Weighted clusters for the spin-1/2 Heisenberg model in a field on the diamond-decorated face-centred cubic lattice, J = (1, 1), h = 1.5

Spins 1/2 sit on the infinite face-centred cubic lattice with every bond replaced by a bonded pair of sites, each joined to both its ends. Its 3D cell has 13 sites (A, B1 to B12), and B1(0,−1,0) is B1 shifted by (0,−1,0) cells. Each cell's 30 bonds form two symmetry classes:
class 1, J₁ = 1: A–B1, A–B1(0,−1,0), A–B2, A–B2(0,1,1), A–B3, A–B3(1,0,1), A–B4, A–B4(1,−1,0), A–B5, A–B5(0,0,−1), A–B6, A–B6(1,−1,0), A–B7, A–B7(−1,0,0), A–B8, A–B8(0,1,1), A–B9, A–B9(−1,0,0), A–B10, A–B10(0,0,−1), A–B11, A–B11(1,0,1), A–B12, A–B12(0,−1,0) (making a connected net)
class 2, J₂ = 1: B1–B12, B2–B8, B3–B11, B4–B6, B5–B10, B7–B9 (making dimers)
H = Σ J Sᵢ·Sⱼ − h Σ Sᶻᵢ counts each bond once, with h = 1.5 and ħ = 1. Bound the ground-state energy per site, e.

Bounds are rounded outwards (lower ones down, upper ones up), and the levels in the term-by-term sum down. Gaps and percentages come from the printed numbers.

Let c₁, c₂ be the means of ⟨S·S⟩ over each class and m(A), m(B) those of ⟨Sᶻ⟩ over each letter's sites. Then e = (24/13)c₁ + (6/13)c₂ − (3/26)m(A) − (18/13)m(B). Let each bond take the field 0.0625 |J| from an A site and 0.5 |J| from a B site. One bond splits by its total Sᶻ, with levels −0.25 ± √(0.5² + 0.21875²), −0.03125, 0.53125 in class 1; −0.75, 0.25, −0.25, 0.75 in class 2. Term by term, e ≥ −(24/13) × 0.7958 − (6/13) × 0.75 > −1.8154.

Any state bounds e from above. These repeat a unit along the given cell vectors, perhaps with commuting or disjoint gates on top, so that interval arithmetic can evaluate them on the infinite lattice.
optimized unit | repeated by | e ≤
13 unentangled spins | (1,0,0) (0,1,0) (0,0,1) | −0.9807
13 spins with 30 commuting gates exp(−iθSᶻSᶻ), one a bond, in local axes | (1,0,0) (0,1,0) (0,0,1) | −1.0174
one 13-site cluster | (1,0,0) (0,1,0) (0,0,1) | −0.9996
one 13-site cluster joined by one 4-site gate | (1,0,0) (0,1,0) (0,0,1) | −1.0043

For Anderson's cluster bound, spread one cell's total couplings, 24 for c₁, 6 for c₂, −1.5 for m(A) and −18 for m(B), over the matching terms in a cluster, to make an operator W. Averaged over its symmetry copies, ⟨W⟩ = 13e in the ground state, so e ≥ λ/13 for its lowest eigenvalue λ. The weights can be tuned, and other terms added with weights that cancel over equivalent places, since neither changes that average. These are six of 45 clusters tried with tuned weights, each the best trade-off of bound and simplicity in its size range, except V, picked as a weaker contrast:
I, B1 with its three neighbours and one further site: B1, A, B12, A(0,1,0), B1(0,−1,0)
II, a triangle with four of its 23 neighbours: A, B1, B12, A(0,1,0), B1(0,−1,0), B3, B3(1,0,1)
III, a triangle with six of its 23 neighbours: A, B1, B12, A(0,1,0), B3, B3(1,0,1), B11, B11(1,0,1), B12(0,−1,0)
IV, a triangle with seven of its 23 neighbours and one further site: A, B1, B12, A(0,1,0), B1(0,−1,0), B12(0,−1,0), A(0,−1,0), B3, B11, B3(1,0,1), B11(1,0,1)
V, a class-2 bond with its two neighbours and eight further sites: B1, B12, A, A(0,1,0), B3, B11, B3(0,1,0), B11(0,1,0), B3(1,0,1), B11(1,0,1), B3(1,1,1), B11(1,1,1)
VI, a triangle with seven of its 23 neighbours and three further sites: A, B1, B12, A(0,1,0), B1(0,−1,0), B12(0,−1,0), A(0,−1,0), B3, B11, B3(1,0,1), B11(1,0,1), A(1,0,1), A(−1,0,−1)

The table has certified lower bounds on e, with the number of free weights in brackets. The gap is from a row's best bound to the best trial state's energy, relative to that energy's magnitude, 1.0174.
cluster | sites | bonds by class | equal weights | tuned weights | added pair terms | added three-site terms | gap | seconds
I | 5 | 5+1 | −1.1717 | −1.1425 (7) | −1.1424 (15) | −1.1424 (27) | 12% | 0.2
II | 7 | 7+1 | −1.1476 | −1.1055 (9) | −1.1055 (23) | −1.1055 (51) | 8.7% | 0.5
III | 9 | 9+3 | −1.1226 | −1.0819 (12) | −1.0818 (42) | −1.0818 (163) | 6.3% | 1
IV | 11 | 12+4 | −1.1192 | −1.0711 (5) | −1.0702 (15) | −1.0702 (48) | 5.2% | 3
V | 12 | 12+5 | −1.1105 | −1.0879 (3) | −1.0879 (7) | −1.0879 (16) | 6.9% | 5
VI | 13 | 16+4 | −1.1176 | −1.0685 (2) | −1.0685 (4) | not run | 5.0% | 3
On VI, tuned weights close 49% of the gap from −1.1176 and added pair terms none. The 11 sites of IV beat the 12 of V by 0.0177.

Number the sites of IV from 1 to 11. Each row's terms share its weight evenly.
for | terms | equal weight | mean in a ground state of that W | tuned weight
c₁ | 1–2, 1–3, 1–5, 1–6 | 8 | −0.287 | 12
c₁ | 1–8, 1–9, 1–10, 1–11 | 8 | −0.315 | 7.9
c₁ | 2–4, 3–4, 5–7, 6–7 | 8 | −0.441 | 4.1
c₂ | 2–3, 5–6 | 3 | 0.250 | 4.4
c₂ | 8–9, 10–11 | 3 | 0.250 | 1.6
m(A) | 1 | −0.5 | −0.416 | 0.7
m(A) | 4, 7 | −1 | −0.387 | −2.2
m(B) | 2, 3, 5, 6 | −9 | 0.434 | −18.7
m(B) | 8, 9, 10, 11 | −9 | 0.488 | 0.7
Equal weights let c₁ be −0.441 on 2–4 but −0.287 on the equivalent 1–2. Tuning gives these two terms the weights 1.0 and 3.0, and both means become −0.309 in a mixture of the tuned W's lowest states. For total Sᶻ = 3/2, 5/2, 7/2, 9/2, 11/2, W's lowest levels are −13.8530, −13.9236, −13.9298, −13.9025, −2.2500, and no other sector goes below the least of them. With these rounded weights, interval Cholesky factorization proves W ≥ −13.9299, so e ≥ −1.0716. The table's −1.0711 comes from a separate certificate, with the weights tuned to seven decimals.

That optimum still tells apart operators that the lattice makes equivalent. Added terms equalize the set below, the best of up to four tried, using one of the ten further free weights.
added terms | mean beforehand | weight
SˣSˣ + SʸSʸ on 2–6, 3–5 | 0.012 | −2.06
SˣSˣ + SʸSʸ on 8–11, 9–10 | 0.019 | 2.06
The nine earlier weights are now 11.72, 8.05, 4.23, 7.24, −1.24, 0.74, −2.24, −20.16, 2.16. With this rounding, W ≥ −13.9129, so e ≥ −1.0703, a gain of 0.0013. The table's −1.0702 comes from a separate certificate, with all 15 free weights tuned to seven decimals.

The best lower bound is the table's entry for VI with tuned weights, whose certificate isn't printed. So −1.0685 ≤ e ≤ −1.0174, which is 0.0367 to 0.0878 below the unentangled state's −0.9807.
uncertified mean | optimum of cluster VI | best trial state | difference × coefficient in e
c₁ | −0.3065 | −0.2700 | 0.0674
c₂ | 0.2500 | 0.2500 | 0.0000
m(A) | −0.4295 | −0.4638 | 0.0040
m(B) | 0.4821 | 0.4969 | −0.0205
The last column adds up to 0.0509, which differs from cluster VI's gap of 0.0511 owing to rounding.

Retuning cluster IV, without added terms, at other values of h gives these bounds, beside its uncertified means:
h | e ≥ | c₁ | c₂ | m(A) | m(B)
0 | −0.4616 | −0.21 | −0.14 | −0.002 | 0.002
0.5 | −0.6622 | −0.31 | 0.25 | −0.40 | 0.47
1 | −0.8660 | −0.31 | 0.25 | −0.41 | 0.48
2 | −1.2771 | −0.31 | 0.25 | −0.43 | 0.48
2.5 | −1.4837 | −0.31 | 0.25 | −0.44 | 0.49
3.5 | −1.8986 | −0.30 | 0.25 | −0.45 | 0.49
Used as a trial state at another h, the original ground state has energy e + (−(1/13)m(A) − (12/13)m(B))(h − 1.5), which can't be below that row's bound. Since e ≤ −1.0174, h = 3.5 gives (1/13)m(A) + (12/13)m(B) ≤ (−1.8986 + 1.0174)/(−2) ≤ 0.441 and h = 0 gives (1/13)m(A) + (12/13)m(B) ≥ (−0.4616 + 1.0174)/1.5 ≥ 0.370.